Ground-state bootstrap of three coupled Kerr oscillators with one-photon driving

Bosonic modes a, b and c have, with no cut-off on the number of quanta,
  H = a†²a² − a†a − 3(a† + a) + b†²b² − b†b − 3(b† + b) + c†²c² − c†c − 3(c† + c) − 0.25(a†b + b†a) − 0.25(b†c + c†b).
Bound its lowest eigenvalue E₀ on both sides.

Bounds, including derived ones, are rounded outwards (lower ones down, upper ones up). Widths and growth factors come from the printed numbers, and keep two significant digits.

Means are taken in a ground state, averaged over (a, c) → (c, a) and complex conjugation, so they are real. The equations of motion are
  [a, H] = 2a†a² − a − 0.25b − 3
  [b, H] = 2b†b² − 0.25a − b − 0.25c − 3
  [c, H] = 2c†c² − 0.25b − c − 3
Stationarity, ⟨[O, H]⟩ = 0, gives
  O = a: 2⟨a†a²⟩ − ⟨a⟩ − 0.25⟨b⟩ − 3 = 0
  O = b: 2⟨b†b²⟩ − 0.25⟨a⟩ − ⟨b⟩ − 0.25⟨c⟩ − 3 = 0
  O = a²: 4⟨a†a³⟩ − 0.5⟨ab⟩ − 6⟨a⟩ = 0
  O = a†b: −2⟨a†b†a²⟩ + 2⟨b†²ab⟩ − 0.25⟨a†a⟩ − 0.25⟨c†a⟩ + 0.25⟨b†b⟩ − 3⟨a⟩ + 3⟨b⟩ = 0
  O = ab: 2⟨a†a²b⟩ + 2⟨b†ab²⟩ − 0.25⟨a²⟩ − 2⟨ab⟩ − 0.25⟨ac⟩ − 0.25⟨b²⟩ − 3⟨a⟩ − 3⟨b⟩ = 0
No operator lowers the ground energy, so ⟨O†[H, O]⟩ ≥ 0:
  O = a: −2⟨a†²a²⟩ + ⟨a†a⟩ + 0.25⟨b†a⟩ + 3⟨a⟩ ≥ 0
  O = a†: 2⟨a†²a²⟩ + 3⟨a†a⟩ − 0.25⟨b†a⟩ − 3⟨a⟩ − 1 ≥ 0
  O = b: −2⟨b†²b²⟩ + 0.25⟨b†a⟩ + ⟨b†b⟩ + 0.25⟨c†b⟩ + 3⟨b⟩ ≥ 0
  O = b†: 2⟨b†²b²⟩ − 0.25⟨b†a⟩ + 3⟨b†b⟩ − 0.25⟨c†b⟩ − 3⟨b⟩ − 1 ≥ 0
  O = a†a: 0.25⟨b†a⟩ + 3⟨a⟩ ≥ 0
  O = a†b: 2⟨a†²b†a²b⟩ − 2⟨a†b†²ab²⟩ + 0.25⟨a†b†a²⟩ + 4⟨a†b†ab⟩ + 0.25⟨a†c†ab⟩ − 0.25⟨b†²ab⟩ − 2⟨b†²b²⟩ + 3⟨a†ab⟩ − 3⟨b†ab⟩ + 0.25⟨b†a⟩ + 0.25⟨c†b⟩ + 3⟨b⟩ ≥ 0

By themselves, squares O†O with O above degree 2 add nothing, since their leading terms can't cancel. They count in the rows that impose both ⟨O†O⟩ ≥ 0 and ⟨O†[H, O]⟩ ≥ 0. The table has the least and greatest ⟨H⟩ that the constraints allow, for all O up to a degree, from exactly checked semidefinite duals. The width between them is relative to 1.88, the best upper bound's gain over the best coherent state, whose energy is about −21.637.

constraints | free moments | lower | upper | width | seconds
squares only | 64 | −23.5193 | none | — | 0.1
both, degree 2 | 110 | −23.5192 | −23.02 | 0.27 | 0.6
both, degree 3 | 410 | −23.51604346 | −23.5160358 | 4.1×10⁻⁶ | 40

A trial state with 18 oscillator states a mode gives E₀ ≤ −23.51604303. With constraints left out at degree 3, each bound's distance from the opposite end of the best interval, [−23.51604346, −23.51604303], grows by the factor in brackets:

restriction | lower | upper
O above degree 2 only annihilates | −23.5180 (×4600) | −23.499 (×2200)
O above degree 2 has at most one creation operator | −23.5171 (×2500) | −23.5106 (×710)
no O above degree 2 mixes modes | −23.516073 (×70) | −23.51565 (×51)
⟨O†[H, O]⟩ ≥ 0 only to degree 2, stationarity kept | −23.51630 (×600) | −23.5127 (×440)
⟨O†O⟩ only to degree 2 | −23.5178 (×4100) | −23.500 (×2100)

With ⟨H⟩ at most the trial state's energy, the constraints bound other means, beside uncertified values.

mean of | certified at degree 3 | an optimum with squares only
a†a | [1.99281, 1.99282] | 1.99
b†b | [2.08007, 2.08008] | 2.08
a†²a² | [2.93722, 2.93723] | 2.94
a† + a | [2.71960, 2.71961] | 2.72
a†² + a² | [3.01122, 3.01123] | 3.01
a†b + b†a | [3.81684, 3.81685] | 3.82
a†b† + ab | [3.74356, 3.74357] | 3.74
a†b†ab | [4.10733, 4.10735] | 4.11

The best coherent state, rounded to a = 1.3, b = 1.4 and c = 1.3, gives E₀ ≤ −21.606. The ratio ⟨a†²a²⟩/⟨a†a⟩² is in [0.7396, 0.7397], so the number distribution is narrower than Poisson's. The variance of a + a† is in [0.6005, 0.6007], below the vacuum's 1. The covariance of a†a and b†b is negative, in [−0.03790, −0.03783].